# Selected configuration interaction with a rigorous bound on everything left out: 6 electrons in 5 orbitals of [CH₂=N···H···NO]⁻ with H1 1.06 Å from N2 and 1.76 Å from N6

The reacting complex [CH₂=N···H···NO]⁻, with H1 1.06 Å from N2 and 1.76 Å from N6, in a straight line. It lies in the xy plane. Bond lengths in Å: N6–O 1.20. We keep 6 electrons in 5 localized RHF/6-31G* orbitals, and freeze the other 26. Filled in the mean field: 1 = sp(N6), 2 = p(N6), 3 = πz(N6–O). Empty: 4 = πz*(N6–O), 5 = σ*(H1–N2). The exchange integrals (pq|pq) listed below are rounded up, to keep the repulsion positive.

H = Σ h_pq E_pq + ½ Σ (pq|rs) (E_pq E_rs − δ_qr E_ps), where E_pq = a†_p↑ a_q↑ + a†_p↓ a_q↓. It is defined by these rounded integrals, in millihartree, with h_pq = h_qp and (pq|rs) = (qp|rs) = (rs|pq). Any others are zero.
h11 = −3123, h22 = −2758, h33 = −2507, h44 = −2558, h55 = −907, h12 = −20, h15 = 253, h25 = −336, h34 = −376
(11|11) = 724, (11|22) = 619, (11|33) = 408, (11|44) = 566, (11|55) = 343, (22|22) = 645, (22|33) = 432, (22|44) = 545, (22|55) = 339, (33|33) = 592, (33|44) = 547, (33|55) = 244, (44|44) = 624, (44|55) = 285, (55|55) = 645
(12|12) = 111, (13|13) = 28, (14|14) = 85, (15|15) = 26, (23|23) = 12, (24|24) = 25, (25|25) = 43, (34|34) = 163, (35|35) = 2, (45|45) = 6
(11|12) = 4, (11|15) = −79, (11|25) = 79, (11|34) = 144, (22|12) = 12, (22|15) = −54, (22|25) = 88, (22|34) = 115, (33|12) = 3, (33|15) = −32, (33|25) = 54, (33|34) = −79, (44|12) = 8, (44|15) = −58, (44|25) = 78, (44|34) = 41, (55|12) = −60, (55|15) = 21, (55|25) = −57, (55|34) = 43
(12|15) = 16, (12|25) = 7, (12|34) = 3, (13|14) = 47, (13|23) = 1, (13|24) = 2, (13|35) = −4, (13|45) = −8, (14|23) = 2, (14|24) = 4, (14|35) = −7, (14|45) = −14, (15|25) = −25, (15|34) = −22, (23|24) = 15, (23|35) = 2, (23|45) = 4, (24|35) = 3, (24|45) = 6, (25|34) = 23, (35|45) = 3

Proved bounds are rounded outwards, and the gaps between them come from the printed numbers. Means, estimates and other approximate numbers below are rounded one at a time, so a list of them can miss its exact total in the last digit, and one that shows as zero may just be small.

Let E be the lowest energy of 6 electrons with total spin 0. Diagonalizing H among a few configurations gives an upper bound, and second-order perturbation theory estimates what the others add. The aim is to turn that estimate into a lower bound, without using any matrix element between two of the others. Write n1 = E_11, T12 = E_12 + E_21 and so on.

## A cheap bound that depends only on the occupations

Let δn = n − (2, 2, 2, 0, 0), and let X_pq be δn_p for p = q and T_pq for p < q. Let W = ½ Σ (pq|rs) X_pq X_rs, summed over p ≤ q and r ≤ s. Then H − W is a one-electron operator, which is h plus the mean field's Hartree potential, less its Hartree energy and the self-interaction ½ Σ (pr|rq) E_pq:
H − W = −9625 − 108 δn1 + 216 δn2 − 41.5 δn3 + 306.5 δn4 + 584 δn5 + 20 T12 − 42.5 T15 + 78.5 T25 − 29.5 T34
Completing the square on each T in W leaves a screened repulsion between the δn alone. Rounded, with its diagonal lowered until an exact Cholesky factorization shows that W − W′ is a sum of squares, it is
W′ = 209 δn1² + 216.5 δn2² + 220.5 δn3² + 231 δn4² + 254.5 δn5² + 416 δn1 δn2 + 361 δn1 δn3 + 381 δn1 δn4 + 399 δn1 δn5 + 371 δn2 δn3 + 388 δn2 δn4 + 421 δn2 δn5 + 439 δn3 δn4 + 366 δn3 δn5 + 389 δn4 δn5
Squaring a_p ± a_q and its adjoint shows that ±T_pq is at most n_p + n_q, at most 4 − n_p − n_q, and so at most 2. Bound each T in H − W by the first of these if the mean field puts fewer than two electrons in p and q, by the second if it puts more, and otherwise by 2. Then H ≥ M, where
M = −9926 − 88 δn1 + 236 δn2 − 41.5 δn3 + 306.5 δn4 + 584 δn5 + W′

From here on, write the occupations in a row, and measure energies from that of the mean-field determinant 22200, which is −9281. M is −645 there, so it is a poor bound by itself. But it is positive for most occupations, and only eight of the 45 ways to occupy the orbitals with this spin have M ≤ 0:
22200: −645, 22110: −284.5, 21210: −515, 21201: −247, 21120: −148.5, 20220: −266, 20211: −104, 12210: −191.5

## Completing the square on the coupling

Let P project on some chosen occupations, with all their spin couplings, and Q on the rest. Take an energy L below the M of all the rest, and let D = Q (M − L) Q and C = Q H P. Then
H − L = (D + C)† D⁻¹ (D + C) + Q (H − M) Q + [P (H − L) P − C† D⁻¹ C].
The first two terms are nonnegative, so E ≥ L whenever the small matrix in brackets is. That matrix is second-order perturbation theory, with M in its denominators in place of the true energies. In each round below, the matrix in brackets was checked to be positive in exact arithmetic, and the upper bound, which is the lowest eigenvalue of PHP rounded up, was checked too. We stop if the two bounds differ by less than 1 millihartree plus 12% of the upper bound's size. Start with P as the occupations just listed.

## Round 1

P has eight states. The upper bound is −1.6, and the highest L that works is −155.9. The lowest eigenvector x of the matrix in brackets has its main weights of about 0.96 on 22200 and 0.04 on 22110.
For the main occupations outside P, the table shows the length v of the part of Hx that has them, the mean energy H̄ of that part, and how much it lowers the energy of x in perturbation theory and in the bound. The table has up to ten of them, those for which its last column is largest.

| occupations | v | H̄ | M | v²/(H̄ − L) | v²/(M − L) |
| --- | --- | --- | --- | --- | --- |
| 22020 | 192.0 | 874 | 101 | 35.8 | 143.5 |
| 21111 | 54.4 | 1219 | 119.5 | 2.2 | 10.7 |
| 20202 | 55.6 | 2036 | 251 | 1.4 | 7.6 |
| 12201 | 8.8 | 1067 | 91.5 | 0.1 | 0.3 |
| 12111 | 44.2 | 1462 | 455 | 1.2 | 3.2 |
| 12021 | 7.0 | 1760 | 843.5 | 0.0 | 0.0 |
| 11220 | 5.7 | 830 | 47.5 | 0.0 | 0.2 |
| 11202 | 39.0 | 2446 | 594.5 | 0.6 | 2.0 |
| 02220 | 71.4 | 1192 | 380 | 3.8 | 9.5 |
| 02202 | 27.0 | 2765 | 957 | 0.2 | 0.7 |

Summed over everything outside P, with unrounded values, the energy of x is lowered by about 45.4 in perturbation theory and by 177.9 in the bound.
In the table, the difference is largest for 22020, so move that into P.

## Round 2

P has nine states. The upper bound is −32.0, and the highest L that works is −67.3. The lowest eigenvector x of the matrix in brackets has its main weights of about 0.96 on 22200 and 0.03 on 22020.

| occupations | v | H̄ | M | v²/(H̄ − L) | v²/(M − L) |
| --- | --- | --- | --- | --- | --- |
| 21111 | 46.1 | 1213 | 119.5 | 1.7 | 11.4 |
| 21021 | 23.7 | 1494 | 511 | 0.4 | 1.0 |
| 20202 | 61.5 | 2036 | 251 | 1.8 | 11.9 |
| 12201 | 3.9 | 1067 | 91.5 | 0.0 | 0.1 |
| 12111 | 34.7 | 1436 | 455 | 0.8 | 2.3 |
| 11220 | 6.5 | 830 | 47.5 | 0.0 | 0.4 |
| 11202 | 41.0 | 2446 | 594.5 | 0.7 | 2.5 |
| 02220 | 74.9 | 1192 | 380 | 4.5 | 12.5 |
| 02202 | 27.6 | 2765 | 957 | 0.3 | 0.7 |
| 01221 | 8.2 | 1913 | 814 | 0.0 | 0.1 |

Summed over everything outside P, with unrounded values, the energy of x is lowered by about 10.2 in perturbation theory and by 43.1 in the bound.
In the table, the difference is largest for 21111, 20202 and 02220, so move those into P.

## Round 3

P has 13 states. The upper bound is −38.0, and the highest L that works is −44.9. The lowest eigenvector x of the matrix in brackets has its main weights of about 0.96 on 22200 and 0.03 on 22020.

| occupations | v | H̄ | M | v²/(H̄ − L) | v²/(M − L) |
| --- | --- | --- | --- | --- | --- |
| 21021 | 16.0 | 1494 | 511 | 0.2 | 0.5 |
| 20112 | 12.2 | 2440 | 623.5 | 0.1 | 0.2 |
| 20022 | 13.9 | 2640 | 1021 | 0.1 | 0.2 |
| 12201 | 1.8 | 1067 | 91.5 | 0.0 | 0.0 |
| 12111 | 35.8 | 1430 | 455 | 0.9 | 2.6 |
| 12021 | 9.5 | 1760 | 843.5 | 0.1 | 0.1 |
| 11220 | 5.9 | 830 | 47.5 | 0.0 | 0.4 |
| 11202 | 39.8 | 2446 | 594.5 | 0.6 | 2.5 |
| 11022 | 7.3 | 3004 | 1358.5 | 0.0 | 0.0 |
| 02202 | 22.5 | 2765 | 957 | 0.2 | 0.5 |

Summed over everything outside P, with unrounded values, the energy of x is lowered by about 2.1 in perturbation theory and by 7.0 in the bound.
In the table, the difference is largest for 12111 and 11202, so move those into P.

## Round 4

P has 16 states. The upper bound is −39.4, and the highest L that works is −42.1. The lowest eigenvector x of the matrix in brackets has its main weights of about 0.96 on 22200 and 0.03 on 22020.

Summed over everything outside P, with unrounded values, the energy of x is lowered by about 0.8 in perturbation theory and by 2.9 in the bound.
The two bounds are now close, so stop here.

## Result

So −9323.1 ≤ E ≤ −9320.4 is proved for this Hamiltonian. The window is 2.7 millihartree wide, against the 39.4 by which the upper bound lies below the mean-field determinant. Diagonalizing in floating point gives E ≈ −9321.3, which isn't part of the proof.

# The same method for the π electrons of the singlet [C]1C=NN=N1 with its C2–H bond stretched to 1.50 Å

The singlet C₂HN₃ (SMILES [C]1C=NN=N1, with its heavy atoms numbered from the left), with its C2–H bond stretched from 1.06 to 1.50 Å. Bond lengths in Å: C1–C2 1.36; C2–N3 1.32; N4–N5, C1–N5 1.29. We keep 6 electrons in 5 delocalized RHF/6-31G orbitals, named by their main parts, and freeze the other 28. Filled in the mean field: 1 = p(C1) + p(C2) + p(N3) + p(N4) + p(N5), 2 = p(C2) + p(N3) − p(N5), 3 = p(C1) + p(C2) − p(N3) − p(N4). Empty: 4 = p(C1) − p(N3) + p(N4) − p(N5), 5 = p(C1) − p(C2) + p(N3) − p(N5). The exchange integrals (pq|pq) listed below are rounded up, to keep the repulsion positive.

H = Σ h_pq E_pq + ½ Σ (pq|rs) (E_pq E_rs − δ_qr E_ps), where E_pq = a†_p↑ a_q↑ + a†_p↓ a_q↓. It is defined by these rounded integrals, in millihartree, with h_pq = h_qp and (pq|rs) = (qp|rs) = (rs|pq). Any others are zero.
h11 = −2309, h22 = −2068, h33 = −2066, h44 = −1850, h55 = −1728, h12 = 27, h13 = 25, h14 = −12, h15 = −34, h23 = 18, h24 = 5, h25 = −51, h34 = 30, h35 = −37, h45 = −6
(11|11) = 376, (11|22) = 353, (11|33) = 365, (11|44) = 392, (11|55) = 349, (22|22) = 391, (22|33) = 320, (22|44) = 371, (22|55) = 373, (33|33) = 394, (33|44) = 377, (33|55) = 351, (44|44) = 469, (44|55) = 324, (55|55) = 442
(12|12) = 100, (13|13) = 99, (14|14) = 70, (15|15) = 49, (23|23) = 24, (24|24) = 94, (25|25) = 86, (34|34) = 87, (35|35) = 71, (45|45) = 61
(11|12) = −28, (11|13) = −7, (11|14) = −1, (11|15) = 6, (11|23) = −4, (11|24) = 16, (11|25) = 17, (11|34) = −10, (11|35) = 24, (11|45) = 16, (22|12) = 19, (22|13) = −9, (22|14) = −43, (22|15) = −1, (22|23) = −8, (22|24) = −10, (22|25) = 30, (22|34) = 18, (22|35) = −27, (22|45) = −17, (33|12) = −8, (33|13) = −7, (33|14) = 47, (33|15) = 16, (33|23) = −3, (33|24) = −13, (33|25) = −7, (33|34) = −30, (33|35) = 30, (33|45) = 3, (44|12) = −46, (44|13) = −67, (44|14) = −10, (44|15) = −3, (44|23) = −6, (44|24) = 24, (44|25) = 65, (44|34) = −57, (44|35) = 23, (44|45) = 9, (55|12) = 44, (55|13) = 52, (55|14) = −3, (55|23) = 4, (55|24) = −24, (55|25) = −44, (55|34) = 47, (55|35) = −28, (55|45) = −14
(12|13) = −1, (12|14) = 13, (12|15) = 10, (12|23) = −6, (12|24) = −82, (12|25) = −15, (12|34) = 15, (12|35) = −62, (12|45) = −67, (13|14) = −5, (13|15) = 12, (13|23) = 1, (13|24) = 15, (13|25) = −59, (13|34) = 76, (13|35) = 17, (13|45) = 32, (14|15) = 8, (14|23) = 7, (14|24) = −26, (14|25) = −35, (14|34) = −37, (14|35) = 16, (14|45) = −9, (15|23) = −30, (15|24) = −36, (15|25) = 20, (15|34) = 20, (15|35) = 26, (15|45) = −6, (23|24) = 22, (23|25) = −26, (23|34) = −12, (23|35) = −11, (23|45) = 7, (24|25) = −8, (24|34) = −2, (24|35) = 31, (24|45) = 64, (25|34) = −19, (25|35) = 7, (25|45) = −12, (34|35) = −1, (34|45) = 13, (35|45) = 48

Let E be the lowest energy of 6 electrons with total spin 0.

## A cheap bound that depends only on the occupations

Let δn = n − (2, 2, 2, 0, 0), and let X_pq be δn_p for p = q and T_pq for p < q. Let W = ½ Σ (pq|rs) X_pq X_rs, summed over p ≤ q and r ≤ s. Then H − W is a one-electron operator, which is h plus the mean field's Hartree potential, less its Hartree energy and the self-interaction ½ Σ (pr|rq) E_pq:
H − W = −8476 − 468 δn1 − 287.5 δn2 − 245.5 δn3 + 39.5 δn4 + 63.5 δn5 − 5.5 T13 + 5.5 T14 + 8.5 T15 − 8.5 T23 − 10.5 T24 + 4.5 T25 − 3 T34 + 16.5 T35 + T45
Completing the square on each T in W leaves a screened repulsion between the δn alone. Rounded, with its diagonal lowered until an exact Cholesky factorization shows that W − W′ is a sum of squares, it is
W′ = 180.5 δn1² + 175.5 δn2² + 175 δn3² + 190.5 δn4² + 194 δn5² + 356 δn1 δn2 + 354 δn1 δn3 + 365 δn1 δn4 + 369 δn1 δn5 + 349 δn2 δn3 + 361 δn2 δn4 + 366 δn2 δn5 + 362 δn3 δn4 + 366 δn3 δn5 + 384 δn4 δn5
Squaring a_p ± a_q and its adjoint shows that ±T_pq is at most n_p + n_q, at most 4 − n_p − n_q, and so at most 2. Bound each T in H − W by the first of these if the mean field puts fewer than two electrons in p and q, by the second if it puts more, and otherwise by 2. Then H ≥ M, where
M = −8573 − 462.5 δn1 − 279 δn2 − 231.5 δn3 + 38.5 δn4 + 62.5 δn5 + W′

From here on, write the occupations in a row, and measure energies from that of the mean-field determinant 22200, which is −8019. M is −554 there, so it is a poor bound by itself. But it is positive for most occupations, and only eight of the 45 ways to occupy the orbitals with this spin have M ≤ 0:
22200: −554, 22110: −280.5, 22101: −257, 22020: 0, 21210: −231.5, 21201: −209, 12210: −47, 12201: −23.5

## Completing the square on the coupling

In each round below, the matrix in brackets was checked to be positive in exact arithmetic, and the upper bound, which is the lowest eigenvalue of PHP rounded up, was checked too. Start with P as the occupations just listed.

## Round 1

P has eight states. The upper bound is −10.4, and the highest L that works is −166.6. The lowest eigenvector x of the matrix in brackets has its main weights of about 0.97 on 22200.

| occupations | v | H̄ | M | v²/(H̄ − L) | v²/(M − L) |
| --- | --- | --- | --- | --- | --- |
| 22002 | 79.2 | 848 | 46 | 6.2 | 29.5 |
| 21111 | 92.8 | 836 | 70.5 | 8.6 | 36.3 |
| 20220 | 103.9 | 832 | 101 | 10.8 | 40.3 |
| 20202 | 76.4 | 847 | 143 | 5.8 | 18.9 |
| 12120 | 74.1 | 1031 | 234.5 | 4.6 | 13.7 |
| 12111 | 50.1 | 1029 | 257 | 2.1 | 5.9 |
| 12102 | 45.3 | 1171 | 280.5 | 1.5 | 4.6 |
| 11211 | 55.5 | 1044 | 308 | 2.5 | 6.5 |
| 02220 | 60.5 | 1167 | 472 | 2.7 | 5.7 |
| 02202 | 48.7 | 1336 | 518 | 1.6 | 3.5 |

Summed over everything outside P, with unrounded values, the energy of x is lowered by about 48.6 in perturbation theory and by 171.5 in the bound.
In the table, the difference is largest for 22002, 21111, 20220, 20202 and 12120, so move those into P.

## Round 2

P has 14 states. The upper bound is −41.9, and the highest L that works is −100.4. The lowest eigenvector x of the matrix in brackets has its main weights of about 0.93 on 22200 and 0.02 on 20220.

| occupations | v | H̄ | M | v²/(H̄ − L) | v²/(M − L) |
| --- | --- | --- | --- | --- | --- |
| 21102 | 14.4 | 799 | 93 | 0.2 | 1.1 |
| 20211 | 19.5 | 769 | 121.5 | 0.4 | 1.7 |
| 20022 | 44.9 | 1432 | 721 | 1.3 | 2.5 |
| 12111 | 53.0 | 1029 | 257 | 2.5 | 7.9 |
| 12102 | 56.5 | 1171 | 280.5 | 2.5 | 8.4 |
| 11220 | 51.4 | 1069 | 286.5 | 2.3 | 6.8 |
| 11211 | 101.9 | 1045 | 308 | 9.1 | 25.4 |
| 11202 | 33.4 | 1161 | 330.5 | 0.9 | 2.6 |
| 02220 | 55.6 | 1167 | 472 | 2.4 | 5.4 |
| 02202 | 28.9 | 1336 | 518 | 0.6 | 1.4 |

Summed over everything outside P, with unrounded values, the energy of x is lowered by about 23.1 in perturbation theory and by 65.2 in the bound.
In the table, the difference is largest for 12111, 12102, 11220 and 11211, so move those into P.

## Round 3

P has 20 states. The upper bound is −55.9, and the highest L that works is −77.1. The lowest eigenvector x of the matrix in brackets has its main weights of about 0.93 on 22200.

| occupations | v | H̄ | M | v²/(H̄ − L) | v²/(M − L) |
| --- | --- | --- | --- | --- | --- |
| 21120 | 6.9 | 736 | 49 | 0.1 | 0.4 |
| 21102 | 9.4 | 799 | 93 | 0.1 | 0.5 |
| 20211 | 8.9 | 769 | 121.5 | 0.1 | 0.4 |
| 20022 | 38.5 | 1432 | 721 | 1.0 | 1.9 |
| 11202 | 38.8 | 1161 | 330.5 | 1.2 | 3.7 |
| 02220 | 73.7 | 1167 | 472 | 4.4 | 9.9 |
| 02211 | 9.9 | 1181 | 494.5 | 0.1 | 0.2 |
| 02202 | 51.1 | 1336 | 518 | 1.8 | 4.4 |
| 02022 | 17.8 | 1819 | 1100 | 0.2 | 0.3 |
| 00222 | 19.8 | 1806 | 1209 | 0.2 | 0.3 |

Summed over everything outside P, with unrounded values, the energy of x is lowered by about 9.3 in perturbation theory and by 22.4 in the bound.
In the table, the difference is largest for 11202, 02220 and 02202, so move those into P.

## Round 4

P has 23 states. The upper bound is −62.8, and the highest L that works is −69.5. The lowest eigenvector x of the matrix in brackets has its main weights of about 0.91 on 22200.

Summed over everything outside P, with unrounded values, the energy of x is lowered by about 3.5 in perturbation theory and by 12.7 in the bound.
The two bounds are now close, so stop here.

## Result

So −8088.5 ≤ E ≤ −8081.8 is proved for this Hamiltonian. The window is 6.7 millihartree wide, against the 62.8 by which the upper bound lies below the mean-field determinant. Diagonalizing in floating point gives E ≈ −8084.1, which isn't part of the proof.

# The same method for 6 electrons in 6 orbitals of Sc(CH₂)₂⁻

Sc(CH₂)₂⁻, linear at the metal. Bond lengths in Å: Sc–C2, Sc–C5 1.94; C2–H3 1.09. We keep 6 electrons in 6 delocalized RHF/def2-SVP orbitals, named by their main parts, and freeze the other 32. Filled in the mean field: 1 = σ(C2–H3) + σ(Sc–C2), 2 = σ(C2–H3) − σ(Sc–C2), 3 = π(Sc–C2). Empty: 4 = π*(C2–Sc–C5), 5 = σ*(C2–Sc–C5), 6 = σ*(C2–H3). The exchange integrals (pq|pq) listed below are rounded up, to keep the repulsion positive.

H = Σ h_pq E_pq + ½ Σ (pq|rs) (E_pq E_rs − δ_qr E_ps), where E_pq = a†_p↑ a_q↑ + a†_p↓ a_q↓. It is defined by these rounded integrals, in millihartree, with h_pq = h_qp and (pq|rs) = (qp|rs) = (rs|pq). Any others are zero.
h11 = −2699, h22 = −2345, h33 = −2013, h44 = −1236, h55 = −1035, h66 = −1738, h12 = 28, h15 = −246, h16 = −219, h25 = 207, h26 = −182, h34 = −262, h56 = −224
(11|11) = 604, (11|22) = 471, (11|33) = 407, (11|44) = 281, (11|55) = 293, (11|66) = 562, (22|22) = 504, (22|33) = 412, (22|44) = 318, (22|55) = 320, (22|66) = 466, (33|33) = 409, (33|44) = 308, (33|55) = 291, (33|66) = 389, (44|44) = 459, (44|55) = 398, (44|66) = 272, (55|55) = 384, (55|66) = 280, (66|66) = 599
(12|12) = 93, (13|13) = 49, (14|14) = 10, (15|15) = 31, (16|16) = 94, (23|23) = 36, (24|24) = 6, (25|25) = 34, (26|26) = 75, (34|34) = 57, (35|35) = 10, (36|36) = 15, (45|45) = 13, (46|46) = 7, (56|56) = 36
(11|12) = 46, (11|15) = 60, (11|16) = 32, (11|25) = −61, (11|26) = −2, (11|34) = 71, (11|56) = 80, (22|12) = −34, (22|15) = 50, (22|16) = 31, (22|25) = −48, (22|26) = 57, (22|34) = 46, (22|56) = 28, (33|12) = −33, (33|15) = 45, (33|16) = 53, (33|25) = −30, (33|26) = 48, (33|34) = 48, (33|56) = 22, (44|12) = −46, (44|15) = 6, (44|16) = 34, (44|25) = 33, (44|26) = 21, (44|34) = −51, (44|56) = −37, (55|12) = −45, (55|15) = 13, (55|16) = 31, (55|25) = 22, (55|26) = 16, (55|34) = −34, (55|56) = −28, (66|12) = 70, (66|15) = 44, (66|16) = 7, (66|25) = −64, (66|26) = 8, (66|34) = 76, (66|56) = 78
(12|15) = −19, (12|16) = −34, (12|25) = −4, (12|26) = −36, (12|34) = 15, (12|56) = 29, (13|14) = 18, (13|23) = −25, (13|35) = 9, (13|36) = 18, (13|45) = 12, (13|46) = 11, (14|23) = −4, (14|24) = −2, (14|35) = 7, (14|36) = 9, (14|45) = 3, (14|46) = 6, (15|16) = 37, (15|25) = −19, (15|26) = 23, (15|34) = 24, (15|56) = 12, (16|26) = 56, (16|34) = 19, (16|56) = −2, (23|24) = 3, (23|35) = −3, (23|36) = −1, (23|45) = −10, (24|35) = −5, (24|36) = 2, (24|45) = 2, (25|26) = −7, (25|34) = −34, (25|56) = −22, (26|34) = 19, (26|56) = −15, (34|56) = 28, (35|36) = 4, (35|45) = 1, (35|46) = 4, (36|45) = 4, (36|46) = 9

Let E be the lowest energy of 6 electrons with total spin 0.

## A cheap bound that depends only on the occupations

Let δn = n − (2, 2, 2, 0, 0, 0), and let X_pq be δn_p for p = q and T_pq for p < q. Let W = ½ Σ (pq|rs) X_pq X_rs, summed over p ≤ q and r ≤ s. Then H − W is a one-electron operator, which is h plus the mean field's Hartree potential, less its Hartree energy and the self-interaction ½ Σ (pr|rq) E_pq:
H − W = −8125 − 175.5 δn1 + 55 δn2 + 155 δn3 + 302 δn4 + 519 δn5 + 683 δn6 − 25 T12 + 24.5 T15 − 6.5 T16 − 40.5 T25 + 20 T26 + 54 T34 − 6 T56
Completing the square on each T in W leaves a screened repulsion between the δn alone. Rounded, with its diagonal lowered until an exact Cholesky factorization shows that W − W′ is a sum of squares, it is
W′ = 181 δn1² + 177.5 δn2² + 161 δn3² + 181 δn4² + 157 δn5² + 182 δn6² + 349 δn1 δn2 + 319 δn1 δn3 + 322 δn1 δn4 + 313 δn1 δn5 + 341 δn1 δn6 + 317 δn2 δn3 + 323 δn2 δn4 + 315 δn2 δn5 + 341 δn2 δn6 + 317 δn3 δn4 + 287 δn3 δn5 + 313 δn3 δn6 + 320 δn4 δn5 + 336 δn4 δn6 + 326 δn5 δn6
Squaring a_p ± a_q and its adjoint shows that ±T_pq is at most n_p + n_q, at most 4 − n_p − n_q, and so at most 2. Bound each T in H − W by the first of these if the mean field puts fewer than two electrons in p and q, by the second if it puts more, and otherwise by 2. Then H ≥ M, where
M = −8416 − 150.5 δn1 + 80 δn2 + 155 δn3 + 302 δn4 + 513 δn5 + 677 δn6 + W′

From here on, write the occupations in a row, and measure energies from that of the mean-field determinant 222000, which is −7793. M is −623 there, so it is a poor bound by itself. But it is positive for most occupations, and only twelve of the 141 ways to occupy the orbitals with this spin have M ≤ 0:
222000: −623, 221100: −451, 221010: −234, 221001: −71, 220200: −229, 220110: −24, 212100: −365.5, 212010: −170.5, 212001: −7.5, 211200: −154.5, 202200: −37, 122100: −130.5

## Completing the square on the coupling

In each round below, the matrix in brackets was checked to be positive in exact arithmetic, and the upper bound, which is the lowest eigenvalue of PHP rounded up, was checked too. Start with P as the occupations just listed.

## Round 1

P has twelve states. The upper bound is −3.9, and the highest L that works is −97.7. The lowest eigenvector x of the matrix in brackets has its main weights of about 0.95 on 222000, 0.03 on 221100 and 0.02 on 212010.

| occupations | v | H̄ | M | v²/(H̄ − L) | v²/(M − L) |
| --- | --- | --- | --- | --- | --- |
| 211110 | 92.1 | 1201 | 28.5 | 6.5 | 67.2 |
| 211101 | 44.9 | 1130 | 181.5 | 1.6 | 7.2 |
| 202020 | 47.1 | 1480 | 321 | 1.4 | 5.3 |
| 202002 | 71.8 | 1621 | 645 | 3.0 | 6.9 |
| 121110 | 47.3 | 1534 | 267.5 | 1.4 | 6.1 |
| 121101 | 36.5 | 1344 | 418.5 | 0.9 | 2.6 |
| 112011 | 54.5 | 1616 | 700 | 1.7 | 3.7 |
| 112002 | 76.6 | 1785 | 873 | 3.1 | 6.0 |
| 022011 | 55.2 | 1907 | 949 | 1.5 | 2.9 |
| 022002 | 90.4 | 1929 | 1120 | 4.0 | 6.7 |

Summed over everything outside P, with unrounded values, the energy of x is lowered by about 27.7 in perturbation theory and by 122.0 in the bound.
In the table, the difference is largest for 211110, so move that into P.

## Round 2

P has 14 states. The upper bound is −7.1, and the highest L that works is −54.9. The lowest eigenvector x of the matrix in brackets has its main weights of about 0.99 on 222000.

| occupations | v | H̄ | M | v²/(H̄ − L) | v²/(M − L) |
| --- | --- | --- | --- | --- | --- |
| 211101 | 30.6 | 1130 | 181.5 | 0.8 | 4.0 |
| 210210 | 20.9 | 1881 | 277.5 | 0.2 | 1.3 |
| 202020 | 33.3 | 1480 | 321 | 0.7 | 2.9 |
| 202002 | 74.3 | 1621 | 645 | 3.3 | 7.9 |
| 121110 | 44.2 | 1534 | 267.5 | 1.2 | 6.1 |
| 121101 | 31.7 | 1333 | 418.5 | 0.7 | 2.1 |
| 112011 | 46.8 | 1617 | 700 | 1.3 | 2.9 |
| 112002 | 78.6 | 1785 | 873 | 3.4 | 6.7 |
| 022011 | 52.8 | 1907 | 949 | 1.4 | 2.8 |
| 022002 | 93.3 | 1929 | 1120 | 4.4 | 7.4 |

Summed over everything outside P, with unrounded values, the energy of x is lowered by about 18.8 in perturbation theory and by 48.0 in the bound.
In the table, the difference is largest for 211101, 210210, 202020, 202002, 121110, 121101, 112011, 112002, 022011 and 022002, so move those into P.

## Round 3

P has 28 states. The upper bound is −25.1, and the highest L that works is −29.8. The lowest eigenvector x of the matrix in brackets has its main weights of about 0.98 on 222000.

| occupations | v | H̄ | M | v²/(H̄ − L) | v²/(M − L) |
| --- | --- | --- | --- | --- | --- |
| 220020 | 9.8 | 1147 | 217 | 0.1 | 0.4 |
| 220002 | 12.2 | 1408 | 541 | 0.1 | 0.3 |
| 210201 | 7.4 | 1594 | 420.5 | 0.0 | 0.1 |
| 201120 | 13.3 | 2211 | 547 | 0.1 | 0.3 |
| 201111 | 9.0 | 1888 | 686 | 0.0 | 0.1 |
| 122001 | 6.3 | 1019 | 226.5 | 0.0 | 0.2 |
| 120210 | 13.0 | 2234 | 519.5 | 0.1 | 0.3 |
| 112020 | 22.6 | 1868 | 553 | 0.3 | 0.9 |
| 022200 | 7.9 | 1931 | 442 | 0.0 | 0.1 |
| 022020 | 32.9 | 2236 | 804 | 0.5 | 1.3 |

Summed over everything outside P, with unrounded values, the energy of x is lowered by about 1.7 in perturbation theory and by 4.9 in the bound.
In the table, the difference is largest for 220020, 201120, 120210, 112020 and 022020, so move those into P.

## Round 4

P has 33 states. The upper bound is −26.0, and the highest L that works is −27.9. The lowest eigenvector x of the matrix in brackets has its main weights of about 0.98 on 222000.

Summed over everything outside P, with unrounded values, the energy of x is lowered by about 0.8 in perturbation theory and by 2.0 in the bound.
The two bounds are now close, so stop here.

## Result

So −7820.9 ≤ E ≤ −7819.0 is proved for this Hamiltonian. The window is 1.9 millihartree wide, against the 26 by which the upper bound lies below the mean-field determinant. Diagonalizing in floating point gives E ≈ −7819.7, which isn't part of the proof.